Bounds on the charge dispersion of a superconducting island with Josephson energy −20 cos φ − 3 cos 2φ − 0.2 cos 3φ + 0.2 cos 6φ

A superconducting island has H = 4(n − g)² + V in units of its charging energy e²/2C, with V = −20 cos φ − 3 cos 2φ − 0.2 cos 3φ + 0.2 cos 6φ. The phase φ has period 2π, and n = −i d/dφ counts Cooper pairs, with no cut-off. The offset charge is g. V has a local minimum of −23.0 at φ = 0; a local maximum of 17.4 at φ = π. Bound the charge dispersion, Δ, which is the ground energy at g = ½ minus that at g = 0.

Bounds, including derived ones, are rounded outwards (lower ones down, upper ones up). Percentages and the relative width of Δ's interval come from the printed numbers.

Gauging g away makes ψ periodic at g = 0 and antiperiodic at g = ½. Let E₀ be the lowest periodic level, and E₊ and E₋ the lowest even and odd antiperiodic ones, so that Δ = min(E₊, E₋) − E₀. In z = cos φ, V = 6.4z⁶ − 9.6z⁴ − 0.8z³ − 2.4z² − 19.4z + 2.8. Each of these states has the sign of a known function G, so μₜ = ∫zᵗ Gψ dφ are moments of a positive measure (Handy and Bessis). Write (H − E)Gh = GR, with primes for d/dz. Then ∫GRψ = 0 for h = zᵗ is their recursion, and their Hankel minors are nonnegative.
For E₀, with G = 1 and μ₀ = 1:
  R = (4z² − 4)h″ + 4zh′ + (6.4z⁶ − 9.6z⁴ − 0.8z³ − 2.4z² − 19.4z + 2.8 − E)h
  6.4μₜ₊₆ − 9.6μₜ₊₄ − 0.8μₜ₊₃ − 2.4μₜ₊₂ − 19.4μₜ₊₁ + [0.4(10t² + 7) − E]μₜ − 4t(t − 1)μₜ₋₂ = 0
  μ₆ = (−14 + 5E + 97μ₁ + 12μ₂ + 4μ₃ + 48μ₄)/32
  μ₇ = (−34μ₁ + 5Eμ₁ + 97μ₂ + 12μ₃ + 4μ₄ + 48μ₅)/32
  μ₈ = (38 + 15E + 291μ₁ − 152μ₂ + 10Eμ₂ + 206μ₃ + 168μ₄ + 8μ₅)/64
  μ₄μ₆ − μ₅² = (−14μ₄ + 5Eμ₄ + 97μ₁μ₄ + 12μ₂μ₄ + 4μ₃μ₄ + 48μ₄² − 32μ₅²)/32 ≥ 0
For E₊, with G = cos(φ/2) and μ₀ = 1:
  R = (4z² − 4)h″ + (8z − 4)h′ + (6.4z⁶ − 9.6z⁴ − 0.8z³ − 2.4z² − 19.4z + 3.8 − E)h
  6.4μₜ₊₆ − 9.6μₜ₊₄ − 0.8μₜ₊₃ − 2.4μₜ₊₂ − 19.4μₜ₊₁ + [0.2(20t² + 20t + 19) − E]μₜ − 4tμₜ₋₁ − 4t(t − 1)μₜ₋₂ = 0
  μ₆ = (−19 + 5E + 97μ₁ + 12μ₂ + 4μ₃ + 48μ₄)/32
  μ₇ = (20 − 59μ₁ + 5Eμ₁ + 97μ₂ + 12μ₃ + 4μ₄ + 48μ₅)/32
  μ₈ = (23 + 15E + 371μ₁ − 242μ₂ + 10Eμ₂ + 206μ₃ + 168μ₄ + 8μ₅)/64
  μ₄μ₆ − μ₅² = (−19μ₄ + 5Eμ₄ + 97μ₁μ₄ + 12μ₂μ₄ + 4μ₃μ₄ + 48μ₄² − 32μ₅²)/32 ≥ 0
For E₋, with G = sin(φ/2) and μ₀ = 1:
  R = (4z² − 4)h″ + (8z + 4)h′ + (6.4z⁶ − 9.6z⁴ − 0.8z³ − 2.4z² − 19.4z + 3.8 − E)h
  6.4μₜ₊₆ − 9.6μₜ₊₄ − 0.8μₜ₊₃ − 2.4μₜ₊₂ − 19.4μₜ₊₁ + [0.2(20t² + 20t + 19) − E]μₜ + 4tμₜ₋₁ − 4t(t − 1)μₜ₋₂ = 0
  μ₆ = (−19 + 5E + 97μ₁ + 12μ₂ + 4μ₃ + 48μ₄)/32
  μ₇ = (−20 − 59μ₁ + 5Eμ₁ + 97μ₂ + 12μ₃ + 4μ₄ + 48μ₅)/32
  μ₈ = (23 + 15E + 211μ₁ − 242μ₂ + 10Eμ₂ + 206μ₃ + 168μ₄ + 8μ₅)/64
  μ₄μ₆ − μ₅² = (−19μ₄ + 5Eμ₄ + 97μ₁μ₄ + 12μ₂μ₄ + 4μ₃μ₄ + 48μ₄² − 32μ₅²)/32 ≥ 0

An h with R > 0 contradicts this, and so excludes E. For G = 1 and E = −15.46,
  h = −z⁴ − 2z³ − 2.5z² − 3z − 1.07
  h′ = −4z³ − 6z² − 5z − 3
  h″ = −12z² − 12z − 5
  R = −6.4z¹⁰ − 12.8z⁹ − 6.4z⁸ + 0.8z⁷ + 21.152z⁶ + 55z⁵ − 24.788z⁴ − 51.964z³ + 23.118z² + 1.978z + 0.4618
R is positive for −1 < z < 1, with minimum 0.11 at z ≈ 0.721. Here h changes sign at z ≈ −0.505. Kept only where h < 0, so that hR < 0, the test function is a trial state of energy below E, so E₀ < −15.46.
For G = cos(φ/2) and E = −17,
  h = z² + 0.5
  h′ = 2z
  h″ = 2
  R = 6.4z⁸ − 6.4z⁶ − 0.8z⁵ − 7.2z⁴ − 19.8z³ + 43.6z² − 17.7z + 2.4
R is positive for −1 < z < 1, with minimum 0.36 at z ≈ 0.252. As h > 0 too, the local energy E + R/h exceeds E, and E₊ > −17 (Barta).
The table has the best bounds found as more moments are used, each with an exactly checked h. Diagonalization guides the search for E.

moments up to | E₀ | E₊ | E₋ | Δ | seconds
z⁶ | [−23.1, 17.6] | [−22.1, 18.6] | [−22.2, 18.6] | ≤ 41.7 | 0.09
z⁸ | [−17.4, −10.7] | [−16.6, −12.7] | [−7.5, 3.9] | ≤ 4.7 | 0.08
z¹⁰ | [−15.70, −15.49] | [−15.70, −15.50] | [−2.15, −1.39] | ≤ 0.2 | 0.1
z¹² | [−15.66, −15.54] | [−15.637, −15.568] | [−1.87, −1.66] | ≤ 0.092 | 0.1
z¹⁶ | [−15.59974, −15.59961] | [−15.599492, −15.599423] | [−1.78910, −1.78829] | [0.000118, 0.000317] | 0.2
z²⁰ | [−15.5996752, −15.5996723] | [−15.5994575, −15.5994563] | [−1.7887155, −1.7887090] | [0.0002148, 0.0002189] | 0.3
z²⁴ | [−15.599673716, −15.599673709] | [−15.599456974, −15.599456970] | [−1.788712019, −1.788712009] | [0.000216735, 0.000216746] | 0.5

The last interval for Δ has a width of 5.1×10⁻⁵ times its midpoint. At g = ½ the ground state is even about φ = 0 in this gauge, and the first excitation energy lies in [13.810744951, 13.810744965].

The same method gives Δ as the capacitance is scaled, with V and the unit of energy kept. The factors 2 and 3 were not tried, as diagonalization gives too small a Δ there. The semiclassical estimate is 2ω exp(−S)/√(eπ), where ω is a well's harmonic quantum and S the action under the barrier at ω/2 above the minimum.

factor | Δ | ω | S | estimate | against the nearer bound
0.5 | [0.0139482, 0.0139496] | 20.63 | 6.944 | 0.0136 | 2.5% below
1 | [0.000216735, 0.000216746] | 14.59 | 10.857 | 1.92×10⁻⁴ | 11% below